Two protons and five neutrons in the 0g9/2 shell with a Gaussian force: bounds on the lowest I = 1/2, T = 3/2 level

Two protons and five neutrons occupy one j = 9/2 orbit, a finite basis of 20 states, as in the simplest model of ⁸⁷Mo on a ⁸⁰Zr core. In MeV,
H = −2 n₀ − 1.85 n₁ − 1.62 n₂ − 1.38 n₃ − 1.17 n₄ − 1.03 n₅ − 0.94 n₆ − 0.94 n₇ − 1.04 n₈ − 1.58 n₉,
where n_J counts the pairs of angular momentum J = 0, …, 9 (isospin 1 for even J, 0 for odd). The pair energies come, scaled and rounded, from an attraction ∝ exp(−r²/μ²) that is the same in all partial waves, with μ = 1.5 in units of the oscillator length. Bound E, the lowest of the 13 levels with total spin I = 1/2 and isospin T = 3/2.

Bounds are rounded outwards (lower ones down, upper ones up), and the certificate's collected terms down. Gaps and percentages come from the printed numbers.

⟨H⟩ depends only on the mean n_J ≥ 0, so minimizing it under any conditions that every state obeys bounds E from below. There are 7·6/2 = 21 pairs, so E ≥ 21·(−2) = −42. Written as a sum over pairs, T² fixes Y = n₀ + n₂ + n₄ + n₆ + n₈ at T(T + 1)/2 + 3·7·5/8 = 15. Likewise I² fixes X = 2 n₁ + 6 n₂ + 12 n₃ + 20 n₄ + 30 n₅ + 42 n₆ + 56 n₇ + 72 n₈ + 90 n₉ at I(I + 1) + 7·5·j(j + 1) = 3/4 + 3465/4 = 867. These sum rules give −35.12, at n₀ = 251/24, n₈ = 109/24 and n₉ = 6.

The square of the rank-k multipole operator (k = 2, …, 9) can't be negative. Recoupled into pairs, it is G_k = 7 + 2 Σ R_k(J) n_J ≥ 0, with R_k(J) = −10(−1)^J{9/2 9/2 J; 9/2 9/2 k} (a 6j symbol). The isovector one (k ≥ 1) is G′_k = 21 + 2 (Σ_(J even) − 3 Σ_(J odd)) R_k(J) n_J ≥ 0. The SO(5) quasi-spin Casimir gives n₀ = [(7 − v)(19 − v)/4 + t(t + 1) − 15/4]/10 at seniority v and reduced isospin t. State counting allows (v, t) = (3, 1/2), (5, 5/2), (5, 3/2), (5, 1/2) and (7, 3/2), with n₀ = 13/10, 6/5, 7/10, 2/5 and 0, so n₀ ≤ 13/10.

Of these 18 inequalities the minimum violates nine. Each step imposes the violated one that raises the bound most. Only the closest runners-up are named, and bounds come from the unrounded minima.
1. G₃ = 7 − (6006 n₀ + 4550 n₁ + 2093 n₂ − 555 n₃ − 2429 n₄ − 2709 n₅ − 1120 n₆ + 1568 n₇ + 2940 n₈ − 1764 n₉)/3003 is −14.8 there. Imposing G₃ ≥ 0 gives E ≥ −31.81, at n₀ ≈ 6.21, n₄ ≈ 5.88, n₈ ≈ 2.91 and n₉ = 6. In its place, G₉ (which was −14) would give −32.04, n₀ ≤ 13/10 would give −32.13 and G₅ (which was −16) would give −33.22.
2. G′₁ = 21 − (198 n₀ − 570 n₁ + 174 n₂ − 450 n₃ + 118 n₄ − 234 n₅ + 30 n₆ + 78 n₇ − 90 n₈ + 486 n₉)/99 is −25.2 there. Imposing G′₁ ≥ 0 gives E ≥ −29.87, at n₀ ≈ 3.61, n₁ ≈ 1.77, n₄ ≈ 6.48, n₈ ≈ 4.91 and n₉ ≈ 4.23. In its place, G₉ (which was −6.9) would give −30.23, n₀ ≤ 13/10 would give −31.57 and G₅ (which was −6.1) would give −31.71.
3. Imposing n₀ ≤ 13/10 gives E ≥ −29.76, at n₀ = 13/10, n₁ ≈ 1.775, n₂ ≈ 4.067, n₄ ≈ 4.515, n₈ ≈ 5.118 and n₉ ≈ 4.225. In its place, G₅ (which was −3.3) would give −29.82.
Now all 18 hold. For a certificate, subtract the conditions with rounded multipliers, collect terms, and give all 21 pairs the lowest coefficient:
H ≥ H − 0.209 G₃ − 0.0718 G′₁ − 0.0498 (13/10 − n₀) − 0.572 (Y − 15) − 0.00678 (X − 867)
≥ 11.4227 − 1.9606 n₀ − 1.9603 n₁ − 1.9609 n₂ − 1.8264 n₃ − 1.9611 n₄ − 1.5917 n₅ − 1.8530 n₆ − 1.1540 n₇ − 1.9609 n₈ − 1.9605 n₉
≥ 11.4227 − 21·1.9611 ≥ −29.77. The unrounded certificate, which isn't printed, proves the stronger −29.76.
Leaving out one group at a time, the linear program falls to −31.23 without the odd-rank G_k, to −30.23 without the G′_k and to −29.82 without seniority, and can spare the even-rank G_k.

Trial states in this sector bound E from above. One of greatest G₂, with n_J ≈ 0.65, 0.66, 3.34, 0.96, 3.85, 0.85, 2.77, 0.56, 4.40, 2.97, gives E ≤ −27.01. The best I = 1/2, T = 3/2 vector in 714 determinants (0.1 s), with n_J ≈ 0.70, 0.68, 3.26, 0.95, 3.78, 0.84, 2.93, 0.54, 4.32, 2.99, gives E ≤ −27.03. The best vector's excess of 2.74 MeV over −29.77 comes from the certificate's terms (multiplier times value in the unrounded state), led by 0.209·4.62 for G₃ (35%), 0.0718·7.47 for G′₁ (20%), 0.8071·0.543 for n₇ (16%), 0.1081·2.93 for n₆ (12%) and 0.3694·0.840 for n₅ (11%).

For O of the form a†a†a† (T1) or a†a†a (T2), the three-body terms of O†O + OO† ≥ 0 cancel, which leaves 49 matrix conditions on the n_J, of size ≤ 10. Step 3 violates 16, above all T2 at rank 11/2 and isospin 1/2. That one implies 4 n₀ + 36 n₁ − 18 n₂ + 116 n₃ − 10 n₄ + 86 n₅ + 9 n₆ + 28 n₇ + 19 n₈ − 45 n₉ ≥ 0, where step 3 has −142, and this cut alone gives −29.47. With all 49, a minimum (uncertified) has n_J ≈ 1.30, 0.90, 3.91, 1.12, 3.24, 0.26, 1.60, 0.07, 4.94, 3.65.
conditions | E ≥ | gap | time
sum rules | −35.12 | 326% | <1 ms
linear program | −29.76 | 110% | 3 ms
+ T1 | −29.76 | 110% | 30 ms
+ T2 | −28.69 | 67% | 0.1 s
Gaps to the upper bound are shares of the 2.48 MeV of binding below −24.55, the mean energy of all T = 3/2 states. So −28.69 ≤ E ≤ −27.03 MeV, with the lower bound from the T2 row, whose own certificate isn't printed.

For 7 nucleons and I = 1/2, each isospin has its own value of Y, and so its own two lower bounds and upper bound:
T | levels | linear program | + T1, T2 | E ≤
1/2 | 15 | −30.55 | −29.36 | −27.19
3/2 | 13 | −29.76 | −28.69 | −27.03
5/2 | 4 | −28.20 | −27.18 | −25.51
The best trial state has T = 1/2, but these figures don't exclude T = 3/2 as the lowest.